TM gap above band 6 of a rectangular photonic crystal of square rods, with plane group p2gg

Light in the plane of an infinite crystal obeys −∇²E = (2πν)² εE, for the field perpendicular to the plane, where ν is 1 over the vacuum wavelength. The cell is spanned by perpendicular vectors of lengths 1 and 1.25. With centres in fractional coordinates, ε = 12 in squares of side 0.14 (parallel to the axes) centred at (0.2, 1/4), (0.3, 3/4), (0.7, 1/4) and (0.8, 3/4); ε = 12 in squares of side 0.2 (parallel to the axes) centred at (0, 0) and (1/2, 1/2); and ε = 1 elsewhere. Bound max ν₆(k) and min ν₇(k) over the Brillouin zone.

Bounds, including that on |k|, are rounded outwards (lower ones down, upper ones up). So are the percentages that bound gap/midgap, which come from the printed bounds on ν.

Wave vectors are listed in the reciprocal basis, so exp(2πi G·r) is periodic for integers G = (h, j), and |G|² = h² + 0.64j². The squares fill f = 4×0.14²/1.25 ≈ 0.06272 and 2×0.2²/1.25 ≈ 0.06400 of the cell. So ε has mean 2.394 and Fourier coefficients 11 × Σ f F S, where F is the product of sin x/x at x = π × side × each Cartesian component of G, and S is the mean of exp(−2πi G·r) over the centres. These are the first few, with each entry calculated from unrounded values:

G | G² | F | S | coefficient
(0, 1) | 0.64 | 0.979, 0.958 | 0, 0 | 0
(1, 0) | 1 | 0.968, 0.935 | 0, 0 | 0
(1, 1) | 1.64 | 0.948, 0.897 | 0, 1 | 0.631
(0, 2) | 2.56 | 0.919, 0.840 | −1, 1 | −0.043
(1, 2) | 3.56 | 0.890, 0.786 | 0, 0 | 0
(2, 0) | 4 | 0.876, 0.757 | −0.809, 1 | 0.044
(2, 1) | 4.64 | 0.858, 0.725 | −0.588, 0 | −0.348

Write [g] for a function's matrix in the kept plane waves. Ritz's method, with [ε], gives upper bounds. By Cauchy–Schwarz, multiplication by a positive g is at least the operator that is [1/g]⁻¹ on those waves and 0 on the rest. Apply that to g = c − ε, with a constant c > 12. The omitted waves then decouple and see ε = c. So replacing [ε] by c − [1/g]⁻¹ gives lower bounds, so long as each omitted wave has |k + G|² ≥ cν².

Symmetry and time reversal leave 1/4 of the zone, a quadrilateral with corners Γ = (0, 0), Y = (0, 1/2), X = (1/2, 0) and S = (1/2, 1/2). There |k| ≤ 0.6404, so c = (least omitted |G| − 0.6404)²/0.98², rounded down, serves up to ν = 0.98. Where a coarse search puts the edges:

waves | next G² | c | ν₆ at Γ | ν₇ at Γ | time
15 | 4 | 1.92 | ≤ 0.677, no lower bound | ≤ 0.899, no lower bound | 5 ms
47 | 11.56 | 7.92 | ≤ 0.639, no lower bound | ≤ 0.885, no lower bound | 7 ms
133 | 35.24 | 29.2 | [0.598, 0.618] | [0.861, 0.876] | 52 ms
353 | 89.96 | 81.4 | [0.6123, 0.6167] | [0.8711, 0.8732] | 0.4 s

With 353 waves, the symmetry points and corners have:

k | vacuum ν² | ν₆ | ν₇
Γ | 0, 16/25 (×2), 1 (×2), 41/25 (×4) | [0.612, 0.617] | [0.871, 0.874]
Y | 4/25 (×2), 29/25 (×4), 36/25 (×2) | [0.593, 0.598] | [0.905, 0.912]
X | 1/4 (×2), 0.89 (×4), 9/4 (×2) | [0.549, 0.553] | [0.883, 0.888]
S | 0.41 (×4), 1.69 (×4) | [0.608, 0.613] | [0.878, 0.884]

The quadratic form is convex in k. So on a triangle, the top Ritz value in the centre's six lowest states is greatest at a corner, and bounds ν₆ from above. Five triangles give ν₆ ≤ 0.6405:

corners | its ν there
Γ, Y, (1/4, 1/4) | 0.6368, 0.6166, 0.6232
Γ, (1/4, 0), (1/4, 1/4) | 0.6347, 0.6001, 0.6154
(1/4, 0), X, (1/4, 1/4) | 0.5991, 0.5640, 0.6259
(1/4, 1/4), Y, S | 0.6190, 0.6345, 0.6362
(1/4, 1/4), X, S | 0.6189, 0.5769, 0.6405

For ν₇, take the lower-bound form, replace it by its tangent in k at the centre, and add a large penalty, of rank six, on its own six lowest states there. The least eigenvalue is then at most ν₇², and concave in k, so it's least at a corner. Five triangles give ν₇ ≥ 0.8334:

corners | its ν there
Γ, Y, (1/4, 1/4) | 0.8334, 0.8862, 0.8649
Γ, (1/4, 0), (1/4, 1/4) | 0.8429, 0.8704, 0.8682
(1/4, 0), X, (1/4, 1/4) | 0.8714, 0.8712, 0.8665
(1/4, 1/4), Y, S | 0.8704, 0.8724, 0.8533
(1/4, 1/4), X, S | 0.8689, 0.8617, 0.8551

Now bisect the worst cell repeatedly, each half keeping its parent's bound if that is better.

triangles | max ν₆ ≤ | min ν₇ ≥ | gap/midgap ≥ | time
2 + 2 | 0.6784 | 0.7762 | 13.4% | 0.2 s
5 + 5 | 0.6405 | 0.8334 | 26.1% | 0.6 s
20 + 20 | 0.6208 | 0.8670 | 33.0% | 2.5 s
80 + 80 | 0.6167 | 0.8711 | 34.1% | 11 s

So 0.6167 < ν < 0.8711 has no TM mode. Conversely ν₆ ≥ 0.6123 at Γ and ν₇ ≤ 0.8732 there too, which encloses both edges and limits the ratio to 35.2%. Before rounding, the cutoff's uncertainty in those two levels makes up nearly all of the enclosures' combined width. Those two Ritz states hold 86% and 18% of their electric energy where ε = 12.

TE modes fill this gap: band 4 runs from below 0.601 at S to above 0.845 at Y and band 5 runs from below 0.839 at X to above 0.973 at S.

With 147 waves and other sizes:

side | max ν₆ | min ν₇
0.11, 0.17 | [0.668, 0.711] | [0.890, 0.905]
0.13, 0.19 | [0.613, 0.645] | [0.866, 0.888]
0.15, 0.21 | [0.566, 0.594] | [0.813, 0.862]
0.17, 0.23 | [0.538, 0.560] | [0.756, 0.802]

Raising ε anywhere lowers every frequency, so 0.711 < ν < 0.756 stays free of TM modes even if each side errs independently by up to 0.03.